Closed-form bounds for a benzenoid C₃₄H₂₀ hydrocarbon of eight rings in the Hubbard model

The molecule is C₃₄H₂₀, with the SMILES c1ccc2cc3c(cc2c1)c1ccccc1c1c3ccc2ccc3c4ccccc4ccc3c21. Its 34 carbons, numbered in that order, have one π orbital each, and the 41 bonds are 1–2–…–10, 11–12–…–34, 1–10, 4–9, 6–18, 7–11, 11–16, 17–34, 21–34, 24–33 and 25–30. The Hamiltonian is H = −t Σ hᵢⱼ + U Σ nᵢ↑nᵢ↓, where hᵢⱼ = Σσ (c†ᵢσ cⱼσ + h.c.) hops along a bond. Here t = 1 and U = 2.4, so energies are in units of t.

We bracket E₀, the lowest energy of this finite lattice model with 34 π electrons, from the bond graph and its spectrum. Working figures are rounded, while bounds come from interval arithmetic.

Bounds are rounded outwards (lower ones down, upper ones up), and working figures to the nearest. Gaps and percentages come from the printed bounds.

The graph is bipartite, with the 17 atoms 1, 3, 5, 7, 9, 12, 14, 16, 18, 20, 22, 24, 26, 28, 30, 32 and 34 on one sublattice and 17 on the other, so by Lieb's theorem the ground state has spin 0. Its adjacency matrix A has no zero eigenvalues, and the eigenvalues are ±x, where y = x² solves y¹⁷ − 41y¹⁶ + 758y¹⁵ − … − 2809 = 0. So x = 2.61911, 2.43752, 2.23083, 2.08175, 1.83687, 1.64668, 1.57211, 1.39256, 1.36053, 1.23988, 1.15182, 1.09812, 0.93102, 0.76716, 0.69448, 0.58715 and 0.43442. Dropping the repulsion gives E₀ ≥ −2Σx ≥ −48.165.

At half filling the repulsion equals 1.2Σ(nᵢ − 1)². Give each atom all of its repulsion and half of each hop. Its d neighbours act as one orbital with hopping √d/2, so that star's lowest energy is 0.6 − √(0.36 + d). With 20 of degree 2 and 14 of degree 3, E₀ ≥ −20×0.9363 − 14×1.2331 = −35.9894.

Langer and Mattis's bound splits H − 20.4 by spin, into two copies of Tσ + 0.6Σsᵢ(nᵢσ − ½), where Tσ is one spin's hopping and sᵢ = 2nᵢ,−σ − 1 = ±1 is conserved. With s the diagonal matrix of those signs, each is at least −½tr√(A² + 0.36 − 0.6(As + sA)). Changing sign on one sublattice reverses only the last term, so by concavity it can be dropped:
E₀ ≥ 20.4 − tr√(A² + 0.36) ≈ 20.4 − 2(2.6870 + 2.5103 + 2.3101 + 2.1665 + 1.9324 + 1.7526 + 1.6827 + 1.5163 + 1.4870 + 1.3774 + 1.2987 + 1.2513 + 1.1076 + 0.9739 + 0.9178 + 0.8395 + 0.7408) = −32.7038, and the certified bound is E₀ ≥ −32.704.

For upper bounds, let the two spins fill the negative levels of −A with opposite staggered potentials ±Δ. At Δ = 0.3, with ω = √(x² + Δ²), each eigenvalue ±x contributes −x²/ω to the hopping energy and Δ/ω to the total staggered moment.

x | eigenvalues | ω | x²/ω | Δ/ω
2.61911 | 2 | 2.63624 | 2.60209 | 0.11380
2.43752 | 2 | 2.45591 | 2.41927 | 0.12215
2.23083 | 2 | 2.25091 | 2.21093 | 0.13328
2.08175 | 2 | 2.10326 | 2.06046 | 0.14264
1.83687 | 2 | 1.86121 | 1.81285 | 0.16119
1.64668 | 2 | 1.67378 | 1.62002 | 0.17924
1.57211 | 2 | 1.60048 | 1.54424 | 0.18744
1.39256 | 2 | 1.42451 | 1.36133 | 0.21060
1.36053 | 2 | 1.39321 | 1.32862 | 0.21533
1.23988 | 2 | 1.27566 | 1.20510 | 0.23517
1.15182 | 2 | 1.19025 | 1.11463 | 0.25205
1.09812 | 2 | 1.13836 | 1.05930 | 0.26354
0.93102 | 2 | 0.97816 | 0.88615 | 0.30670
0.76716 | 2 | 0.82373 | 0.71447 | 0.36420
0.69448 | 2 | 0.75651 | 0.63754 | 0.39656
0.58715 | 2 | 0.65935 | 0.52286 | 0.45499
0.43442 | 2 | 0.52794 | 0.35747 | 0.56825

The hopping energy is −46.91466, and the moment per atom is m = 0.253361. Each atom's double occupancy is (1 − mᵢ²)/4, and uneven moments only lower the total, so this spin-density wave's repulsion is at most 20.4(1 − m²) ≈ 19.09049, and E₀ ≤ −27.824. A self-consistent unrestricted determinant reaches −27.856, with |n↑ − n↓| = 0.41 (5), 0.40 (8), 0.36 (3, 10), 0.35 (22, 31), 0.34 (20), 0.33 (23, 32), 0.32 (1, 2, 19, 29), 0.31 (26), 0.30 (12, 15), 0.29 (27), 0.28 (13, 14, 28), 0.27 (17), 0.26 (6, 7, 18), 0.25 (24, 34), 0.24 (33), 0.23 (4, 9, 11, 16, 21, 25) and 0.21 (30) on the atoms in brackets.

The free determinant Φ can also be mixed with Σ(nᵢ↑ − ½)(nᵢ↓ − ½)Φ. Φ's bond orders pᵢⱼ = (sign A)ᵢⱼ run from 0.425 on 7–11 to 0.756 on 31–32. Before rounding, they have Σp⁴ = 5.697 over all pairs and Σp³ = 8.871 over bonds. By Wick's theorem the new state has norm² v = (34 + 2×5.697)/16 = 2.837, and lies (48.164 + 2×8.871)/(4v) = 5.808 above Φ. This two-state mixture has about −27.764 + 2.904 − √(2.904² + 5.76v), and gives E₀ ≤ −29.837.

With the two-state mixture, −32.704 ≤ E₀ ≤ −29.837, a gap of 9.6% of that state's binding energy from separate atoms. Redoing the closed-form constructions at other U, with Δ retuned (to 0, the free determinant, for U ≤ 2), gives:

U | E₀ ≥ | ≤ spin-density wave | ≤ two-state mixture | gap to the best of these
0.5 | −44.153 | −43.914 | −44.033 | 0.27%
1 | −40.601 | −39.664 | −40.117 | 1.2%
2 | −34.693 | −31.164 | −32.707 | 6.1%
4 | −26.349 | −18.780 | −18.596 | 40%
8 | −17.154 | −10.004 | 8.956 | 71%
16 | −9.690 | −5.092 | 63.634 | 90%